Casimir bounds for Ni₁₃ as a ring of 13 with second-neighbour bonds

All 13 sites are Ni²⁺ (s = 1). H = Σ J Sᵢ·Sⱼ over 26 bonds (model values, cm⁻¹):
J = 20 on 1–2, 1–13, 2–3, 3–4, 4–5, 5–6, 6–7, 7–8, 8–9, 9–10, 10–11, 11–12, 12–13
J = 10 on 1–3, 1–12, 2–4, 2–13, 3–5, 4–6, 5–7, 6–8, 7–9, 8–10, 9–11, 10–12, 11–13
Bound E₀, the lowest of its 1,594,323 energies, by splitting H into solvable pieces.

Bounds are rounded outwards (lower ones down, upper ones up). Gaps, the slack and its shares come from the printed numbers.

If H is a sum of pieces, E₀ is at least the sum of their lowest eigenvalues. S(A) sums the spins on the sites A, so S(A)² = Σ s(s+1) + 2Σ Sᵢ·Sⱼ. Two such spins of sizes a and b, coupled to c (written a ⊗ b → c), have S(A)·S(B) = [c(c+1) − a(a+1) − b(b+1)]/2. Images are under the 26 symmetries generated by (2 13)(3 12)(4 11)(5 10)(6 9)(7 8) and (1 2 3 4 5 6 7 8 9 10 11 12 13).

Minimizing each bond, E₀ ≥ −13×20×1×(1 + 1) − 13×10×1×(1 + 1) = −780. That would need S₁·S(2,3,12,13) = −4×2 = −8, below its minimum −5.

A star is a site with some of its neighbours. A linear program shares the couplings among stars:
  5 S₁·S(2,3,13) ≥ −5×1×(3 + 1) = −20 [26 images]
Pairs in several pieces get their full J: 4×5 = 20 on 1–2; 2×5 = 10 on 1–3 (and pairs equivalent by symmetry). So E₀ ≥ −26×20 = −520. No weights do better: ⟨Sᵢ·Sⱼ⟩ = −1.5 on 1–2; −1 on 1–3 (and images) obeys all such inequalities at this energy. But it makes S(1,2,3)² = 6 + 2×(−2×1.5 − 1) = −2, below its minimum 0.

Adding triangles:
  5 S(1,2,3)² ≥ 0 [13 images]
Pairs in several pieces get their full J: 2×10 = 20 on 1–2 (and pairs equivalent by symmetry). Subtract the squares' s(s+1) terms, 195×2 = 390. So E₀ ≥ −390. Bicliques such as S(1,2)·S(3,13) gain nothing.

S(A)², S(B)² and S(A)·S(B) commute, so mixed pieces are solvable too, bonded or not:
  5 S(1,2)·S(3,13) + 5 S(1,2)² is least at 1 ⊗ 2 → 1: 5×(−3) + 5×2 = −5 [13 images]
Pairs in several pieces get their full J: 10 + 2×5 = 20 on 1–2; 2×5 = 10 on 1–3 (and pairs equivalent by symmetry). Subtract the squares' s(s+1) terms, 130×2 = 260. So E₀ ≥ −13×5 − 260 = −325.

Any state's mean energy bounds E₀ from above. A collinear state with 2, 3, 6, 9, 12 down frustrates 1–13, 2–3, 4–5, 5–7, 7–8, 8–10, 10–11, 11–13 and gives −8×20 − 10×10 + 3×10 + 5×20 = −130. In a coupled state Sᵢ acts as gᵢS(A) (projection theorem), with g = 1 at first. Joining A to B adds the energy K times the product S(A)·S(B), where K = Σ J gᵢgⱼ over the bonds between them:
  Align S(5,8) to 2: g = 1/2.
  Align S(6,9) to 2: g = 1/2.
  S₁₀ with S₁₁, 1 ⊗ 1 → 0: product (0 − 2 − 2)/2 = −2, K = 20, energy −40.
  S₃ with S₄, 1 ⊗ 1 → 0: product (0 − 2 − 2)/2 = −2, K = 20, energy −40.
  S₁₂ with S₁₃, 1 ⊗ 1 → 0: product (0 − 2 − 2)/2 = −2, K = 20, energy −40.
  S(5,8) with S(6,9), 2 ⊗ 2 → 1: product (2 − 6 − 6)/2 = −5, K = 2×20×(1/2)×(1/2) + 10×(1/2)×(1/2) = 12.5, energy −62.5; g scales by 1/2 and 1/2.
  S₁ with S₂, 1 ⊗ 1 → 0: product (0 − 2 − 2)/2 = −2, K = 20, energy −40.
  S(5,6,8,9) with S₇, 1 ⊗ 1 → 0: product (0 − 2 − 2)/2 = −2, K = 2×10×(1/4) + 2×20×(1/4) = 15, energy −30.
So E₀ ≤ −4×40 − 62.5 − 30 = −252.5, with S = 0.

method | certified E₀ | relative gap to −296.63
26 bonds | ≥ −780.00 | 163%
+ 143 stars | ≥ −520.00 | 75%
+ 13 triangles | ≥ −390.00 | 31%
+ 13 bicliques | ≥ −390.00 | 31%
13 pieces as above | ≥ −325.00 | 9.6%
SDP, ⟨O†O⟩ ≥ 0 for O linear in the spins (6 moments, <0.1 s) | ≥ −379.01 | 28%
SDP, O quadratic (153 moments, 0.3 s) | ≥ −302.59 | 2.0%
collinear | ≤ −130.00 | 56%
coupled | ≤ −252.50 | 15%
matrix-product state (80 multiplets kept, S = 0, 1 s) | ≤ −296.63 | 0

Uncertified ⟨Sᵢ·Sⱼ⟩, averaged over images, in the matrix-product state (coupled state in brackets): −1.186 (−0.885) on 1–2, 0.089 (−0.173) on 1–3. The last split's slack, −296.63 + 325 = 28.37, divides among its pieces by how far their means in that state (from unrounded correlations) exceed their minima:
piece | mean | minimum | share with images
5 S(1,2)·S(3,13) + 5 S(1,2)² | −2.82 | −5 | 100%